A quantum dot of six unit cubes in two layers

Layer 1:
· · · ·
A B · ·

Layer 2:
· C · ·
· D E F

Layers are stacked along z, with x to the right and y up the page. Bound the lowest eigenvalue λ of the continuum −∇² in the union of A to F, with ψ = 0 on its surface. Where is the coarse lower bound's slack?

Bounds are rounded outwards (lower ones down, upper ones up). Gaps come from the printed bounds.

Enlarging the dot lowers λ, so the enclosing 4×2×2 box gives λ ≥ π²(1/16 + 1/4 + 1/4) ≥ 5.551. The ball of the same volume 6, with a radius just under 1.1273, lies lower too (Faber–Krahn), so λ ≥ π²/1.1273² ≥ 7.766. Along a wall-to-wall chord of length ℓ, the kinetic energy is at least π²/ℓ² per unit probability. Summed over the axis-parallel chords through a point, 1/ℓ² is 1/9 + 1/4 + 1/4 = 11/18 in D; 1/4 + 1/4 + 1 = 3/2 in B; 1/9 + 1 + 1 = 19/9 in E and F; 1/4 + 1 + 1 = 9/4 in A and C. So λ ≥ 11π²/18 ≥ 6.031.

A plane section, which costs at least its own lowest level (certified separately), can replace two of the chords. Each cube then pays for its section and for the chord normal to it.

normal | sections and their lower bounds | a cheapest cube | λ ≥
x | BCD 9.58; A, E, F 19.73 | D: 9.58 + π²/9 | 10.67
y | ABDEF 8.51; C 19.73 | D: 8.51 + π²/4 | 10.97
z | CDEF 9.35; AB 12.33 | D: 9.35 + π²/4 | 11.81

The inscribed 3×1×1 box DEF gives λ ≤ 19π²/9 ≤ 20.84. A better trial state mixes the normalized ground states of four boxes, each extended by zero: u₁ on DEF (3×1×1, level 20.84), u₂ on AB (2×1×1, level 22.21), u₃ on BD (1×1×2, level 22.21) and u₄ on CD (1×2×1, level 22.21). Where they overlap, (∫uᵢuⱼ, ∫∇uᵢ·∇uⱼ) is (0.214, 2.89) for u₁u₃ and u₁u₄; (0.360, 5.34) for u₂u₃ and u₃u₄. These are rounded to the safe side, and ψ = 10u₁ + 4u₂ + 9u₃ + 8u₄ has ∫ψ² ≥ 411.52 and ∫|∇ψ|² ≤ 7795.85, so λ ≤ 18.95.

Hersch's method gives each shared face its own number p, and adds p∫ψ² over that face to the energy on one side and −p∫ψ² on the other, which changes nothing in total. Each cube then separates into intervals with these Robin coefficients at their ends (∞ at walls), and λ is at least the lowest cube's level. The table gives each interval's two coefficients and its ground state, with rounded constants and coordinates measured within the cube, and adds up the exact levels, each rounded down.

cube | x ends: ground state | y | z | level ≥
A | (∞, −2.2): sinh(2.14x) | (∞, ∞): sin(πy) | (∞, ∞): sin(πz) | −4.58 + 9.86 + 9.86 = 15.14
B | (2.2, ∞): sin(2.33(1−x)) | (∞, ∞): sin(πy) | (∞, −1.1): sinh(0.553z) | 5.41 + 9.86 − 0.31 = 14.96
C | (∞, ∞): sin(πx) | (−2.2, ∞): sinh(2.14(1−y)) | (∞, ∞): sin(πz) | 9.86 − 4.58 + 9.86 = 15.14
D | (∞, 2.1): sin(2.31x) | (∞, 2.2): sin(2.33y) | (1.1, ∞): sin(2.06(1−z)) | 5.33 + 5.41 + 4.24 = 14.98
E | (−2.1, 2.2): sinh(2.10(1−x) + 1.9) | (∞, ∞): sin(πy) | (∞, ∞): sin(πz) | −4.41 + 9.86 + 9.86 = 15.31
F | (−2.2, ∞): sinh(2.14(1−x)) | (∞, ∞): sin(πy) | (∞, ∞): sin(πz) | −4.58 + 9.86 + 9.86 = 15.14

Hence λ ≥ 14.96, set by B, which beats the planes' 11.81. Subdividing tightens this. Each row below uses the optimal p on its grid for the lower bound, and Rayleigh–Ritz with piecewise triquadratic functions for the upper one. Graded parts grow as 1:3:5 from both ends.

parts per side | numbers p | functions | lower | upper | gap/upper | time
1 | 5 | 11 | 15.05 | 17.26 | 13% | 7 ms
2 equal | 92 | 207 | 15.64 | 16.93 | 7.6% | 20 ms
4 equal | 944 | 2303 | 16.15 | 16.77 | 3.7% | 0.2 s
4 graded | 944 | 2303 | 16.31 | 16.73 | 2.5% | 0.2 s
6 graded | 3420 | 8591 | 16.48 | 16.70 | 1.3% | 0.9 s

With undivided cubes, the best p makes all 6 levels equal, and their Lagrange multipliers act as probabilities. On the best trial state the 6 inequalities have a total slack of 16.70 − 15.05 ≈ 1.7. The shares, uncertified, are:

cube | multiplier | trial probability | slack
D | 53.2% | 59.5% | 63.8%
B | 22.3% | 19.2% | 23.7%
E | 10.7% | 10.2% | 5.5%
C | 9.6% | 8.7% | 5.2%
A | 4.1% | 2.1% | 1.8%
F | 0.1% | 0.3% | <0.1%